⁸²Ge in the f5/2–p3/2–p1/2–g9/2 shell model with a surface delta force, spin 4

⁸²Ge is modelled as four protons outside an inert ⁷⁸Ni core, in the finite basis of the orbits 0f5/2, 1p3/2, 1p1/2 and 0g9/2 at ε = 0, 1.1, 2.5 and 4 MeV. They interact only through the surface delta force −4πA δ(Ω₁₂), with all radial integrals set to 1 and A = 0.3 MeV. Bound E, the lowest of the 106 levels with spin I = 4 and either parity.

Bounds are rounded outwards (lower ones down, upper ones up). Gaps come from the printed numbers, and each set of other percentages is rounded to sum to 100%, counting any unlisted rest.

Some diagonal elements of the interaction V, in MeV:
f5/2–f5/2, J = 0, 2, 4: −0.90, −0.21, −0.09
f5/2–p3/2, J = 1…4: 0, −0.10, 0, −0.34
f5/2–p1/2, J = 2, 3: −0.36, 0
p3/2–p3/2, J = 0, 2: −0.60, −0.12
p3/2–p1/2, J = 1, 2: 0, −0.24
p1/2–p1/2, J = 0: −0.30
Between J = 0 pairs in f5/2, p3/2, p1/2, g9/2, V ≈ [−0.90, −0.73, −0.52, −1.16; −0.73, −0.60, −0.42, −0.95; −0.52, −0.42, −0.30, −0.67; −1.16, −0.95, −0.67, −1.50].

Average over all determinants of (f5/2)⁴. Pair counts times means of the unrounded V are 6·(−0.180) for f5/2–f5/2. With Σε = 0, this centroid, taken without regard to spin, is −1.08.

H is the sum over 6 pairs of V + (ε₁ + ε₂)/3, whose lowest eigenvalues are at least −2.199 (J = 0⁺), −0.636 (J = 2⁺), −0.235 (J = 4⁺) and 0.142 (J = 4⁺). So E ≥ 6·(−2.199) ≥ −13.20. By Yang's bound one pair state holds at most 4·20/(2·22) = 20/11 pairs, so filling the multiplets gives E ≥ (20/11)·(−2.199) + (46/11)·(−0.636) ≥ −6.66.

Minimizing ⟨H⟩ over two-body density matrices that obey necessary conditions gives a lower bound. Coupled to good angular momentum, the matrix has 65 entries, with ⟨I²⟩ = 20 (which fixes the spin only on average). D, Q and G require ⟨O†O⟩ ≥ 0 for O = aa, a†a† and a†a, and T1 and T2 require ⟨O†O + OO†⟩ ≥ 0 for a†a†a† and a†a†a, in blocks labelled by the rank and parity of O. Where a row's optimum clearly violates a block not yet imposed, one is named.
conditions | blocks, largest size | E ≥ | gap | violated eigenvalue | time
D | 13, 6 | −6.88 | 168% | G(1⁺): −0.45 | 20 ms
DQ | 26, 6 | −6.88 | 168% | G(1⁺): −0.45 | 30 ms
DG | 29, 9 | −2.09 | 23% | T2(1/2⁻): −0.15 | 50 ms
DQG | 42, 9 | −2.09 | 23% | T2(1/2⁻): −0.15 | 60 ms
+T1 | 63, 16 | −2.08 | 23% | T2(1/2⁻): −0.12 | 0.2 s
+T2 | 88, 50 | −1.69 | 11% | – | 1 s
From above, diagonalization in the better parity sector (220 states, 10 ms) gives −1.33. So −1.69 ≤ E ≤ −1.33 MeV, with the lower bound from the +T2 row, whose own certificate isn't printed. Gaps to that upper bound are shares of 3.30 MeV, the depth of V's lowest eigenvalue.

In the trial state, the DQG certificate's squares make up its gap of 0.76 MeV (G 95%, D 5%). Of its 16 G blocks, these matter most. Listed, from unrounded values, are the lowest eigenvalue at the DQ optimum, the MeV lost if the block is dropped, its squares' value in the trial state, and the main transitions in its leading square.
block | eigenvalue | loss | value | transitions
(1⁺) | −0.45 | 1.0 | 0.16 | 29% g9/2→g9/2, 28% p1/2→p1/2, 26% p1/2→p3/2
(3⁺) | −0.38 | 0.52 | 0.33 | 83% g9/2→g9/2, 13% f5/2→f5/2
(2⁻) | −0.25 | 0.11 | 0.06 | 98% g9/2→f5/2
(2⁺) | −0.37 | 0.032 | 0.10 | 62% p3/2→f5/2, 14% p1/2→p3/2, 11% p1/2→f5/2
(3⁻) | −0.15 | 0.015 | 0.02 | 79% g9/2→f5/2, 17% g9/2→p3/2
(4⁻) | −0.09 | 0.0056 | 0.03 | 49% g9/2→f5/2, 33% g9/2→p3/2, 8% g9/2→p1/2

The orbits' occupations (uncertified), and the number of pairs in the fullest J = 0 state:
optimum | f5/2 | p3/2 | p1/2 | g9/2 | pairs
DQ | 2.09 | 0.75 | 0.23 | 0.93 | 4.06
DQG | 3.25 | 0.51 | 0.06 | 0.18 | 1.11
+T1 | 3.21 | 0.52 | 0.06 | 0.21 | 1.14
+T2 | 3.17 | 0.48 | 0.06 | 0.29 | 1.23
diagonalization | 3.75 | 0.19 | 0.02 | 0.04 | 0.39

With ⟨H⟩ ≤ −1.33 added, the last rung proves that the lowest state has, on average, 2.39 to 3.94 nucleons in f5/2, 0.01 to 1.19 in p3/2, 0.00 to 0.34 in p1/2 and 0.00 to 0.64 in g9/2. So f5/2 holds at least 0.06 fewer than the 4 of simple filling.